Is there a gap in a weighted Fredkin chain?

Each site of an infinite chain has the states |u⟩, |d⟩, and H = Σhᵢ, where hᵢ acts on 3 consecutive sites as P₁ + 2P₂ + P₃, with orthogonal projectors on
P₁: |udu⟩ − |uud⟩
P₂: |dud⟩ − |udd⟩
P₃: the span of |duu⟩, |ddu⟩
Bound Δ, the infimum of the positive spectrum over all finite defects and domain walls between zero-energy states.

All bounds are rounded outwards (lower ones down, upper ones up). The percentage width comes from the printed bounds, as does the percentage after “at least”, which is rounded down.

The moves conserve the count N(d). Up to period 3, the repeating patterns on which no term acts are u and d.

Upper bounds. H maps a finite defect in such patterns only to other shapes and positions of it, and any positive level among these is at least Δ (z is the Bloch phase per step, tried at ±1). A search of hundreds of defects for low levels gave these examples:
- …ddd uuu… cannot move. On it H = 2.
- …uuu d uuu… only hops, in steps of 1. On it 2H = 4 − z − z⁻¹. At z = 1 this is 1.
- …uuu dudddddu ddd… reaches more than 1000 shapes. Keeping 3, 10, 40, 200, 1000 of them, always adding the narrowest neighbour (widths up to 8, 8, 8, 9, 11), and minimizing ⟨H²⟩/⟨H⟩, which ignores zero modes, gives Δ ≤ 3.84, 0.510, 0.4035, 0.40276, 0.40273.

On 4 sites, h₁+h₂ splits the strings on which it acts into connected classes:
uuud uudu uduu: [[1,−1,0], [−1,2,−1], [0,−1,3]]/2, characteristic polynomial (x − 1)(4x² − 8x + 1), eigenvalues (2 − √3)/2, 1, (2 + √3)/2
uudd udud: [[3,−3], [−3,3]]/2, eigenvalues 0, 3
uddu duud dudu: [[4,0,−2], [0,3,−1], [−2,−1,3]]/2, characteristic polynomial 2x³ − 10x² + 14x − 5, eigenvalues 0.548, 1.60, 2.85
uddd dudd ddud: [[1,−1,0], [−1,2,−1], [0,−1,2]], characteristic polynomial x³ − 5x² + 6x − 1, eigenvalues 0.198, 1.55, 3.25
duuu (and 1 more with this spectrum): 1
dduu: 2

On 5 sites, h₁+h₂+h₃ has these lowest classes:
uuuud uuudu uuduu uduuu: [[1,−1,0,0], [−1,2,−1,0], [0,−1,4,−1], [0,0,−1,3]]/2, characteristic polynomial (x − 1)(2x³ − 8x² + 8x − 1), eigenvalues 0.145, 1, 1.40, 2.45
uuudd uudud uuddu uduud ududu: [[3,−3,0,0,0], [−3,4,0,−1,0], [0,0,5,0,−3], [0,−1,0,4,−1], [0,0,−3,−1,4]]/2, characteristic polynomial (x − 2)(16x⁴ − 128x³ + 300x² − 176x + 21), eigenvalues 0.160, 0.634, 2, 3.37, …
uuddd ududd uddud duudd dudud: [[3,−3,0,0,0], [−3,5,−2,0,0], [0,−2,6,0,−2], [0,0,0,5,−3], [0,0,−2,−3,5]]/2, characteristic polynomial 4x⁵ − 48x⁴ + 202x³ − 348x² + 214x − 33, eigenvalues 0.228, 0.812, 2.53, 3.80, …
udddu duddu dduud ddudu: [[4,−2,0,0], [−2,6,0,−2], [0,0,5,−1], [0,−2,−1,5]]/2, characteristic polynomial (x − 2)(2x³ − 16x² + 38x − 25), eigenvalues 1.09, 2, 2.77, 4.14
udddd duddd ddudd dddud: [[1,−1,0,0], [−1,2,−1,0], [0,−1,3,−1], [0,0,−1,2]], characteristic polynomial x⁴ − 8x³ + 20x² − 17x + 3, eigenvalues 0.236, 1.31, 2.40, 4.06
duuuu (and 1 more with this spectrum): 1

A short certificate, checked exactly, is M = 0.14{h₁,h₂} + 0.4{h₂,h₃} + 0.37{h₃,h₄} + 0.09{h₄,h₅} + 0.22{h₁,h₃} + 0.57{h₂,h₄} + 0.21{h₃,h₅} + 0.6{h₁,h₄} + 0.4{h₂,h₅} + {h₁,h₅} + ΣᵢΣ_P aᵢ(P) g(P) Pᵢ ≥ 0, where h = Σg(P) P:
projector | g | a₁, a₂, a₃, a₄, a₅ | g − Σa
P₁ | 1 | 0.23, −0.14, 0.45, 0.15, 0.04 | 0.27
P₂ | 2 | 0.12, 0.46, 0.79, 0.18, 0.18 | 0.27
P₃ | 1 | 0.1, 0.3, 0, 0.27, 0.06 | 0.27
The anticommutators have total weight 1 at each distance up to 4, as in H², and farther terms commute and have products ≥ 0. So the translates of M add up to at most H² − 0.27H, and Δ ≥ 0.27.

Lower bounds. Let εₘ be the least nonzero level of m consecutive terms with open ends. Terms more than 2 apart commute, so their products are ≥ 0, and ‖h‖ ≤ 2. Squaring the block and adding its translates, as Knabe did, then gives Δ ≥ (mεₘ − 2² × 2)/(m − 2), which no length below makes positive. More flexibly, a semidefinite program makes Σᵢⱼhᵢhⱼ/(m − |i − j|) − γΣhᵢ/m + Y⊗1 − 1⊗Y ≥ 0 on the block, where Y acts on the excited states of m − 1 terms, within each class of strings that they connect. Over all translates Y cancels and only distant products are missing, so H² ≥ γH and Δ ≥ γ.
m | largest matrix | εₘ ≥ | in the class of | unknowns in Y | γ | seconds
3 | 5 | 0.1453 | uuuud | 22 | fails (≈ −0.12) | 0.02
4 | 9 | 0.1463 | uuuuud | 74 | 0.360 | 0.08
5 | 14 | 0.1464 | uuuuuud | 230 | 0.376 | 0.1
6 | 28 | 0.1464 | uuuuuuud | 762 | 0.3984 | 0.4
7 | 48 | 0.1464 | uuuuuuuud | 2576 | 0.40190 | 5
8 | 90 | 0.1464 | uuuuuuuuud | – | not run | 0.06
9 | 165 | 0.1464 | uuuuuuuuuud | – | not run | 0.1

What mattered at m = 6. Each version of that inequality is limited by a worst block state (uncertified), whose products at distance 0, 1, … add up to about the best γ, in units of its energy. With Y = 0 it has ≈0, <1, 4, 71, 16, 9% of its energy on successive terms, whereas Y forces equal shares.
version | % of its energy in the leading parts of h | products by distance | γ
Y = 0 | P₁: 80, P₃: 14, P₂: 6 | 1.064, −0.666, −0.509, 0.034, 0.003, 0.0002 | none
no products beyond distance 2 | P₂: 51, P₁: 31, P₃: 18 | 1.5067, −1.1775, −0.2820 | 0.0472
full | P₂: 48, P₁: 28, P₃: 24 | 1.482, −1.186, −0.210, 0.281, 0.014, 0.018 | 0.3984

So 0.40190 ≤ Δ ≤ 0.40273, a width of 0.21% of the upper bound. The level ε₉ ≤ 0.1465, with ≈0, ≈0, ≈0, ≈0, ≈0, <1, 5, 57, 38% of its energy on successive terms, lies at least 63% below Δ: the ends put it inside the bulk gap.